The scattering parameter of the finite-range potential r⁴(1 − r³) in two dimensions, |m| = 1, bounded by its Born series

In the continuum in two dimensions, H = −∇² + g v(r) (ħ = 1, mass ½), with v(r) = r⁴(1 − r³) for r < 1 and v = 0 beyond. At zero energy and |m| = 1 the radial function R approaches r − a/r. How tightly do N Born terms confine a at g = −39 and g = 250, and what changes with |m| = 2?

Bounds are rounded outwards (lower ones down, upper ones up), as is the limit on the eigenvalues x, but coefficients in formulas go to the nearest. Percentages, except shares of μ, come from the printed numbers.

Expand R/r = Σ(−g)ⁿfₙ from the free solution f₀ = 1. Later orders are bounded and solve −fₙ₊₁″ − 3fₙ₊₁′/r = v fₙ with fₙ₊₁′(1) = −2fₙ₊₁(1). Then a = m₀g − m₁g² + m₂g³ − …, with mₙ = fₙ₊₁(1).

v f₀ = r⁴ − r⁷
f₁ = 1/36 − r⁶/48 + r⁹/99
m₀ = 3/176 ≈ 0.01704545
v f₁ = r⁴/36 − r⁷/36 − r¹⁰/48 + 49r¹³/1584 − r¹⁶/99
f₂ = 373/570240 − r⁶/1728 + r⁹/3564 + r¹²/8064 − 49r¹⁵/403920 + r¹⁸/35640
m₁ = 81/209440 ≈ 0.0003867456
m₂ ≈ 8.896089×10⁻⁶, m₃ ≈ 2.048696×10⁻⁷, m₄ ≈ 4.718494×10⁻⁹, m₅ ≈ 1.086761×10⁻¹⁰

These are moments of a positive measure μ on the eigenvalues x of the Birman–Schwinger kernel K = √v (−∇²)⁻¹ √v, and a = ∫ g dμ/(1 + gx). Here Tr K = 1/36 ≈ 0.027778 and Tr K² = 17/31680 ≈ 0.00053662, which exceeds each x², so 0 < x < 1/43. For g > −43, Jensen's inequality for dμ shows that (3g/176)/(1 + 27g/1190) is below a for repulsion and above it for attraction. For x dμ it gives a ≤ 3g/176 − (81g²/209440)/(1 + 0.0230024g). For (1 − 43x)dμ, whose mean is (m₁ − 43m₂)/(m₀ − 43m₁) ≈ 0.0101441, it gives a ≥ 0.000736769g/(1 + 0.0101441g) + 0.0163087g/(1 + g/43). With m₀m₂ − m₁² ≈ 2.0657×10⁻⁹, m₀m₃ − m₁m₂ ≈ 5.1572×10⁻¹¹ and m₁m₃ − m₂² ≈ 9.2007×10⁻¹⁴, the two-point Gauss rule sharpens the first formula to (3g/176 + 0.0000388025g²)/(1 + 0.0249655g + 0.0000445400g²). Decimals are shown rounded, while these formulas, the Born sums and the bounds use unrounded ones. The tables use such rules for N moments, fixing nodes at the ends of the range as needed (Radau, Lobatto), and gaps are relative to a as found by direct integration.

At g = −39 the sector has no bound state, since 39 < 43:
N | Born sum | lower | upper | gap
1 | −0.6648 | −7.15 | −0.66 | 101%
2 | −1.253 | −6.99 | −5.77 | 19%
3 | −1.781 | −6.89 | −6.381 | 7.9%
4 | −2.255 | −6.68 | −6.43794 | 3.8%
5 | −2.680 | −6.4442 | −6.438533 | 0.088%
6 | −3.063 | −6.43870 | −6.438548607 | 0.0024%
Direct integration (uncertified) gives −6.438548704, so the four-term sum misses by 65% and the Gauss rule by 0.0095%.

At g = 250 the series diverges, its radius being below m₀/m₁ ≈ 44.07:
N | Born sum | lower | upper | gap
1 | 4.261 | 0.625 | 4.27 | 546%
2 | −19.91 | 0.638 | 0.714 | 11%
3 | 119.1 | 0.650 | 0.681 | 4.6%
4 | −681.2 | 0.66697 | 0.6775 | 1.6%
5 | 3927 | 0.66705 | 0.667512 | 0.069%
6 | −22610 | 0.6674411 | 0.667500 | 0.0088%
Direct integration (uncertified) gives 0.6674433, so the upper bound has 96% of the slack at N = 4. The hard sphere's a ≤ 1 beats the upper bound up to N = 1.

With |m| = 2, R approaches r² − a/r², R/r² = Σ(−g)ⁿfₙ, f₀ = 1 and −fₙ₊₁″ − 5fₙ₊₁′/r = v fₙ with fₙ₊₁′(1) = −4fₙ₊₁(1):
v f₀ = r⁴ − r⁷
f₁ = 1/72 − r⁶/60 + r⁹/117
m₀ = 3/520 ≈ 0.005769231
v f₁ = r⁴/72 − r⁷/72 − r¹⁰/60 + 59r¹³/2340 − r¹⁶/117
f₂ = 31/210600 − r⁶/4320 + r⁹/8424 + r¹²/11520 − 59r¹⁵/666900 + r¹⁸/46332
m₁ = 189/3477760 ≈ 0.00005434533
m₂ ≈ 5.333586×10⁻⁷, m₃ ≈ 5.265868×10⁻⁹
Now Tr K = 1/72 ≈ 0.013889, so 0 < x < 1/72. For g > −72, 0.00486438g/(1 + 0.00858855g) + 0.000904847g/(1 + g/72) ≤ a ≤ 3g/520 − (189g²/3477760)/(1 + 13843g/1410500). At g = −39 that is −0.3623 ≤ a ≤ −0.35891, around the integrated −0.3591208, a gap of 0.94% instead of 7.9%. The Gauss rule (3g/520 + 0.0000107147g²)/(1 + 0.0112771g + 0.0000137796g²) gives a ≤ −0.3591187. Numerically, the largest x is 1/101.2 instead of 1/43.42, and its share of μ 94% instead of 98%.